Testing the correlations of five spins 1/2

Let Cᵢⱼ = 4⟨Sᵢ·Sⱼ⟩, with ħ = 1. Does any state have these values?
  (a) C₁₂ = −1.4, C₁₃ = −1.3, C₁₄ = −0.8, C₁₅ = −0.3, C₂₃ = −0.1, C₂₄ = −0.6, C₂₅ = −0.8, C₃₄ = −0.2, C₃₅ = −1.1, C₄₅ = −1.6
  (b) C₁₂ = −2, C₁₃ = −0.2, C₁₄ = −0.8, C₁₅ = −0.3, C₂₃ = −0.5, C₂₄ = −0.3, C₂₅ = −0.3, C₃₄ = −1.7, C₃₅ = 0.7, C₄₅ = −1.3
  (c) C₁₂ = 0.4, C₁₃ = −0.6, C₁₄ = −1.4, C₁₅ = −0.3, C₂₃ = −1, C₂₄ = −0.5, C₂₅ = −0.6, C₃₄ = −0.1, C₃₅ = −1.5, C₄₅ = 0.2
  (d) C₁₂ = 0.5, C₁₃ = −0.4, C₁₄ = −0.2, C₁₅ = −1.4, C₂₃ = −1, C₂₄ = 0.2, C₂₅ = −1, C₃₄ = −2.1, C₃₅ = −0.3, C₄₅ = −0.4

(a) Each lies in a pair's range, [−3, 1]. The total spin S of a group fixes Σ Sᵢ·Sⱼ over its pairs at [S(S+1) − Σ s(s+1)]/2, and two groups with largest spins a ≥ b have a scalar product of at least −b(a + 1). So sums of C have floors, which the tables test on each group of sites.

For three sites, the sum over all pairs is at least 4·(3/4 − 3·(3/4))/2, at S = 1/2. The sum from each site in turn to the rest, such as C₁₂ + C₁₃, is at least 4·(−1/2)·2.
sites | all pairs ≥ −3 | each site with the rest ≥ −4
1 2 3 | −2.8 | −2.7, −1.5, −1.4
1 2 4 | −2.8 | −2.2, −2, −1.4
1 2 5 | −2.5 | −1.7, −2.2, −1.1
1 3 4 | −2.3 | −2.1, −1.5, −1
1 3 5 | −2.7 | −1.6, −2.4, −1.4
1 4 5 | −2.7 | −1.1, −2.4, −1.9
2 3 4 | −0.9 | −0.7, −0.3, −0.8
2 3 5 | −2 | −0.9, −1.2, −1.9
2 4 5 | −3 | −1.4, −2.2, −2.4
3 4 5 | −2.9 | −1.3, −1.8, −2.7

For four sites, the sum over all pairs is at least 4·(0 − 4·(3/4))/2, at S = 0. The sum from each site in turn to the rest, such as C₁₂ + C₁₃ + C₁₄, is at least 4·(−1/2)·(5/2). The three ways of splitting them into two pairs give sums such as C₁₃ + C₁₄ + C₂₃ + C₂₄, of at least 4·(−1)·2.
sites | all pairs ≥ −6 | each site with the rest ≥ −5 | two against two ≥ −8
1 2 3 4 | −4.4 | −3.5, −2.1, −1.6, −1.6 | −2.8, −2.5, −3.5
1 2 3 5 | −5 | −3, −2.3, −2.5, −2.2 | −2.5, −2.9, −4.6
1 2 4 5 | −5.5 | −2.5, −2.8, −3, −2.7 | −2.5, −3.9, −4.6
1 3 4 5 | −5.3 | −2.4, −2.6, −2.6, −3 | −2.4, −3.4, −4.8
2 3 4 5 | −4.4 | −1.5, −1.4, −2.4, −3.5 | −2.7, −2.7, −3.4

For five sites, the sum over all pairs is at least 4·(3/4 − 5·(3/4))/2, at S = 1/2. The sum from each site in turn to the rest, such as C₁₂ + C₁₃ + C₁₄ + C₁₅, is at least 4·(−1/2)·3.
sites | all pairs ≥ −6 | each site with the rest ≥ −6
1 2 3 4 5 | −8.2 | −3.8, −2.9, −2.7, −3.2, −3.8

So no state has them: C₁₂ + C₁₃ + C₁₄ + C₁₅ + C₂₃ + C₂₄ + C₂₅ + C₃₄ + C₃₅ + C₄₅ = −1.4 − 1.3 − 0.8 − 0.3 − 0.1 − 0.6 − 0.8 − 0.2 − 1.1 − 1.6 = −8.2 is 37% beyond its floor.

(b) Each lies in a pair's range, [−3, 1].

sites | all pairs ≥ −3 | each site with the rest ≥ −4
1 2 3 | −2.7 | −2.2, −2.5, −0.7
1 2 4 | −3.1 | −2.8, −2.3, −1.1
1 2 5 | −2.6 | −2.3, −2.3, −0.6
1 3 4 | −2.7 | −1, −1.9, −2.5
1 3 5 | 0.2 | −0.5, 0.5, 0.4
1 4 5 | −2.4 | −1.1, −2.1, −1.6
2 3 4 | −2.5 | −0.8, −2.2, −2
2 3 5 | −0.1 | −0.8, 0.2, 0.4
2 4 5 | −1.9 | −0.6, −1.6, −1.6
3 4 5 | −2.3 | −1, −3, −0.6

So no state has them: C₁₂ + C₁₄ + C₂₄ = −2 − 0.8 − 0.3 = −3.1 is 3.3% beyond its floor.

(c) Each lies in a pair's range, [−3, 1].

sites | all pairs ≥ −3 | each site with the rest ≥ −4
1 2 3 | −1.2 | −0.2, −0.6, −1.6
1 2 4 | −1.5 | −1, −0.1, −1.9
1 2 5 | −0.5 | 0.1, −0.2, −0.9
1 3 4 | −2.1 | −2, −0.7, −1.5
1 3 5 | −2.4 | −0.9, −2.1, −1.8
1 4 5 | −1.5 | −1.7, −1.2, −0.1
2 3 4 | −1.6 | −1.5, −1.1, −0.6
2 3 5 | −3.1 | −1.6, −2.5, −2.1
2 4 5 | −0.9 | −1.1, −0.3, −0.4
3 4 5 | −1.4 | −1.6, 0.1, −1.3

So no state has them: C₂₃ + C₂₅ + C₃₅ = −1 − 0.6 − 1.5 = −3.1 is 3.3% beyond its floor.

(d) Each lies in a pair's range, [−3, 1].

sites | all pairs ≥ −3 | each site with the rest ≥ −4
1 2 3 | −0.9 | 0.1, −0.5, −1.4
1 2 4 | 0.5 | 0.3, 0.7, 0
1 2 5 | −1.9 | −0.9, −0.5, −2.4
1 3 4 | −2.7 | −0.6, −2.5, −2.3
1 3 5 | −2.1 | −1.8, −0.7, −1.7
1 4 5 | −2 | −1.6, −0.6, −1.8
2 3 4 | −2.9 | −0.8, −3.1, −1.9
2 3 5 | −2.3 | −2, −1.3, −1.3
2 4 5 | −1.2 | −0.8, −0.2, −1.4
3 4 5 | −2.8 | −2.4, −2.5, −0.7

For four sites, the sum over all pairs is at least 4·(0 − 4·(3/4))/2, at S = 0. The sum from each site in turn to the rest, such as C₁₂ + C₁₃ + C₁₄, is at least 4·(−1/2)·(5/2). The three ways of splitting them into two pairs give sums such as C₁₃ + C₁₄ + C₂₃ + C₂₄, of at least 4·(−1)·2.
sites | all pairs ≥ −6 | each site with the rest ≥ −5 | two against two ≥ −8
1 2 3 4 | −3 | −0.1, −0.3, −3.5, −2.1 | −1.4, −2.8, −1.8
1 2 3 5 | −3.6 | −1.3, −1.5, −1.7, −2.7 | −3.8, −2.2, −1.2
1 2 4 5 | −2.3 | −1.1, −0.3, −0.4, −2.8 | −2.4, −1.1, −1.1
1 3 4 5 | −4.8 | −2, −2.8, −2.7, −2.1 | −4, −4.3, −1.3
2 3 4 5 | −4.6 | −1.8, −3.4, −2.3, −1.7 | −3.2, −4.5, −1.5

For five sites, the sum over all pairs is at least 4·(3/4 − 5·(3/4))/2, at S = 1/2. The sum from each site in turn to the rest, such as C₁₂ + C₁₃ + C₁₄ + C₁₅, is at least 4·(−1/2)·3.
sites | all pairs ≥ −6 | each site with the rest ≥ −6
1 2 3 4 5 | −6.1 | −1.5, −1.3, −3.8, −2.5, −3.1

So no state has them: C₁₂ + C₁₃ + C₁₄ + C₁₅ + C₂₃ + C₂₄ + C₂₅ + C₃₄ + C₃₅ + C₄₅ = 0.5 − 0.4 − 0.2 − 1.4 − 1 + 0.2 − 1 − 2.1 − 0.3 − 0.4 = −6.1 is 1.7% beyond its floor.